Ground-state bootstrap of three coupled Kerr oscillators

Bosonic modes a, b and c have, with no cut-off on the number of quanta,
  H = a†²a² − 2a†a + b†²b² − 2b†b + c†²c² − 2c†c − 0.5(a†b† + ab) − 0.5(b†c† + bc).
Bound its lowest eigenvalue E₀ on both sides.

Bounds, including derived ones, are rounded outwards (lower ones down, upper ones up). Widths and growth factors come from the printed numbers.

H conserves a†a − b†b + c†c. Means are taken in a ground state, averaged over all phase rotations that fix H, (a, c) → (c, a) and complex conjugation, so they are real. The equations of motion are
  [a, H] = 2a†a² − 2a − 0.5b†
  [b, H] = 2b†b² − 0.5a† − 2b − 0.5c†
  [c, H] = 2c†c² − 0.5b† − 2c
Stationarity, ⟨[O, H]⟩ = 0, gives
  O = ab: 2⟨a†a²b⟩ + 2⟨b†ab²⟩ − 0.5⟨a†a⟩ − 4⟨ab⟩ − 0.5⟨c†a⟩ − 0.5⟨b†b⟩ − 0.5 = 0
  O = bc: 2⟨b†b²c⟩ + 2⟨c†bc²⟩ − 0.5⟨c†a⟩ − 0.5⟨b†b⟩ − 4⟨bc⟩ − 0.5⟨c†c⟩ − 0.5 = 0
No operator lowers the ground energy, so ⟨O†[H, O]⟩ ≥ 0:
  O = a: −2⟨a†²a²⟩ + 2⟨a†a⟩ + 0.5⟨ab⟩ ≥ 0
  O = a†: 2⟨a†²a²⟩ + 2⟨a†a⟩ − 0.5⟨ab⟩ − 2 ≥ 0
  O = b: −2⟨b†²b²⟩ + 0.5⟨ab⟩ + 2⟨b†b⟩ + 0.5⟨bc⟩ ≥ 0
  O = b†: 2⟨b†²b²⟩ − 0.5⟨ab⟩ + 2⟨b†b⟩ − 0.5⟨bc⟩ − 2 ≥ 0
  O = a†a: 0.5⟨ab⟩ ≥ 0
  O = a†b: 2⟨a†²b†a²b⟩ − 2⟨a†b†²ab²⟩ + 0.5⟨a†a²b⟩ + 4⟨a†b†ab⟩ + 0.5⟨a†abc⟩ − 0.5⟨b†ab²⟩ − 2⟨b†²b²⟩ + ⟨ab⟩ + 0.5⟨bc⟩ ≥ 0

By themselves, squares O†O with O above degree 2 add nothing, since their leading terms can't cancel. They count in the rows that impose both ⟨O†O⟩ ≥ 0 and ⟨O†[H, O]⟩ ≥ 0. The table has the least and greatest ⟨H⟩ that the constraints allow, for all O up to a degree, from exactly checked semidefinite duals. The width between them is relative to 2.99, the best upper bound's gain over the best coherent state, whose energy is about −5.366.

constraints | free moments | lower | upper | width | seconds
squares only | 17 | −8.67 | none | — | 0.1
both, degree 2 | 32 | −8.65 | −2.63 | 2.0 | 0.2
both, degree 3 | 76 | −8.57 | −7.31 | 0.42 | 1
both, degree 4 | 147 | −8.427 | −8.08 | 0.12 | 9

A trial state with 18 oscillator states a mode gives E₀ ≤ −8.357. With constraints left out at degree 4, each bound's distance from the opposite end of the best interval, [−8.427, −8.357], grows by the factor in brackets:

restriction | lower | upper
O above degree 2 only annihilates | −8.61 (×3.6) | −2.78 (×16)
O above degree 2 has at most one creation operator | −8.52 (×2.3) | −4.92 (×10)
no O above degree 2 mixes modes | −8.56 (×2.9) | −5.39 (×8.8)
⟨O†[H, O]⟩ ≥ 0 only to degree 3, stationarity kept | −8.428 (×1.0) | −8.00 (×1.2)
⟨O†O⟩ only to degree 3 | −8.49 (×1.9) | −7.88 (×1.6)

With ⟨H⟩ at most the trial state's energy, the constraints bound other means, beside uncertified values.

mean of | certified at degree 4 | an optimum with squares only
a†a | [1.50, 1.86] | 1.69
b†b | [1.69, 1.96] | 1.84
a†²a² | [1.10, 1.92] | 1.39
a†b† + ab | [3.020, 3.108] | 2.96
a†b†ab | [3.18, 3.41] | 3.30

The best coherent state, rounded to a = 0.2 + 1.1i, b = 0.2 − 1.2i and c = 0.2 + 1.1i, gives E₀ ≤ −5.364. On the Fock states |1, 1, 2⟩, |2, 1, 1⟩, |2, 2, 2⟩, |2, 3, 3⟩, |3, 3, 2⟩,
  H = [−6, 0, −1, 0, 0; 0, −6, −1, 0, 0; −1, −1, −6, −1.5, −1.5; 0, 0, −1.5, −2, 0; 0, 0, −1.5, 0, −2],
and the vector (0.54, 0.54, 1, 0.26, 0.26) gives E₀ ≤ −7.85. The ratio ⟨a†²a²⟩/⟨a†a⟩² is in [0.31, 0.86], so the number distribution is narrower than Poisson's.